Completing the square for a Coulomb-plus-quartic potential in three dimensions

(a) A particle in three dimensions has H = −∇² + V with V = r⁴/2 − 2/r (ħ²/2m = 1). E₀ is its lowest energy. Bound E₀ from below by factorizing H, and from above by a trial state.
(b) As in (a), with V = r⁴/2 − 4/r.
(c) As in (a), with V = r⁴/2 − 6/r.

Bounds are rounded outwards (lower ones down, upper ones up). Gaps, and the percentages by which bounds miss, come from the rounded numbers as printed.

(a) The ground state has no node, so work among radial states. Here ∇²ψ = ψ″ + 2ψ′/r, with weight r².

For real W(r), integrating ‖ψ′ + Wψ‖² by parts gives H = A†A + U, with A = d/dr + W and U = V + div W − W², where div W = W′ + 2W/r (it is enough to treat ψ that vanish near r = 0). As A†A ≥ 0, E₀ ≥ inf U, and a number lies under U if the difference can be written with no negative term.

With W = a, U = r⁴/2 − a² + (2a − 2)/r, and inf U is largest near a = 1.29. For W = 3/2,
  div W = 3/r and W² = 9/4
  U = r⁴/2 − 9/4 + 1/r
  r(U + 17/20) = r⁵/2 − 7r/5 + 1 = (r − 4/5)²(r³/2 + 4r²/5 + 24r/25 + 3/125) + (r − 247/250)² + 531/62500 ≥ 0
so E₀ ≥ −17/20 = −0.85.

Upper bound. The mean energy of any trial state is at least E₀. The state ψ = e^(−a²r²/2) has ⟨rⁿ⁺²⟩/⟨rⁿ⟩ = (n + 3)/(2a²) and ⟨r⟩ = 2/(√π·a), and kinetic energy 3a²/2. So ⟨H⟩ = 3a²/2 + 15/(8a⁴) − 4a/√π, which has a minimum near a = 1.34, and a = 4/3 gives E₀ ≤ 8/3 + 1215/2048 − 16/(3√π) < 0.251.

So −0.850 ≤ E₀ ≤ 0.251, a gap of 39% of the kinetic energy (2.81). Numerically (uncertified) E₀ ≈ 0.1770. On the same scale the lower bound misses it by 37%, and the upper by 2.6%. In the numerical state, ⟨A†A⟩ makes up 21% of E₀ + 17/20 and ⟨U + 17/20⟩ the other 79%.

(b) With W = a, U = r⁴/2 − a² + (2a − 4)/r, and inf U is largest near a = 2.03. For W = 2,
  div W = 4/r and W² = 4
  U = r⁴/2 − 4
  U + 4 = r⁴/2 ≥ 0
so E₀ ≥ −4.

Upper bound. The state ψ = e^(−ar) has ⟨rⁿ⁺¹⟩/⟨rⁿ⟩ = (n + 3)/(2a), and kinetic energy a². So ⟨H⟩ = a² + 45/(4a⁴) − 4a, which has a minimum near a = 2.33, and a = 5/2 gives E₀ ≤ 25/4 + 36/125 − 10 = −1731/500 < −3.46.

A more flexible state does better. Take ψ = (1 + 3r/2)φ with φ = e^(−3r), so that ψ′/φ = −9r/2 − 3/2. Averaging over the normalized φ², ⟨rⁿ⁺¹⟩/⟨rⁿ⟩ = (n + 3)/6, so ⟨1/r⟩ = 3, ⟨r⟩ = 1/2, ⟨r²⟩ = 1/3, ⟨r⁴⟩ = 5/18, ⟨r⁵⟩ = 35/108 and ⟨r⁶⟩ = 35/81. Then
  norm = ⟨9r²/4 + 3r + 1⟩ = 3/4 + 3/2 + 1 = 13/4
  kinetic = ⟨81r²/4 + 27r/2 + 9/4⟩ = 27/4 + 27/4 + 9/4 = 63/4
  potential = ⟨9r⁶/8 + 3r⁵/2 + r⁴/2 − 9r − 12 − 4/r⟩ = 35/72 + 35/72 + 5/36 − 9/2 − 12 − 12 = −493/18
and E₀ ≤ (63/4 − 493/18)/(13/4) = −419/117 < −3.58.

So −4.00 ≤ E₀ ≤ −3.58, a gap of 8.4% of the kinetic energy (5.00). Numerically (uncertified) E₀ ≈ −3.619. On the same scale the lower bound misses it by 7.6%, and the upper bounds −3.46 and −3.58 by 3.2% and 0.78%. In the numerical state, ⟨A†A⟩ makes up 27% of E₀ + 4 and ⟨U + 4⟩ the other 73%.

(c) With W = a, U = r⁴/2 − a² + (2a − 6)/r, and inf U is largest near a = 3.00. For W = 3,
  div W = 6/r and W² = 9
  U = r⁴/2 − 9
  U + 9 = r⁴/2 ≥ 0
so E₀ ≥ −9.

Upper bound. Take ψ = (1 + r/2)φ with φ = e^(−7r/2), so that ψ′/φ = −7r/4 − 3. Averaging over the normalized φ², ⟨rⁿ⁺¹⟩/⟨rⁿ⟩ = (n + 3)/7, so ⟨1/r⟩ = 7/2, ⟨r⟩ = 3/7, ⟨r²⟩ = 12/49, ⟨r⁴⟩ = 360/2401, ⟨r⁵⟩ = 360/2401 and ⟨r⁶⟩ = 2880/16807. Then
  norm = ⟨r²/4 + r + 1⟩ = 3/49 + 3/7 + 1 = 73/49
  kinetic = ⟨49r²/16 + 21r/2 + 9⟩ = 3/4 + 9/2 + 9 = 57/4
  potential = ⟨r⁶/8 + r⁵/2 + r⁴/2 − 3r/2 − 6 − 6/r⟩ = 360/16807 + 180/2401 + 180/2401 − 9/14 − 6 − 21 = −923427/33614
and E₀ ≤ (57/4 − 923427/33614)/(73/49) < −8.8747.

So −9.0000 ≤ E₀ ≤ −8.8747, a gap of 1.3% of the kinetic energy (9.41). Numerically (uncertified) E₀ ≈ −8.88095. On the same scale the lower bound misses it by 1.3%, and the upper by 0.066%. In the numerical state, ⟨A†A⟩ makes up 11% of E₀ + 9 and ⟨U + 9⟩ the other 89%.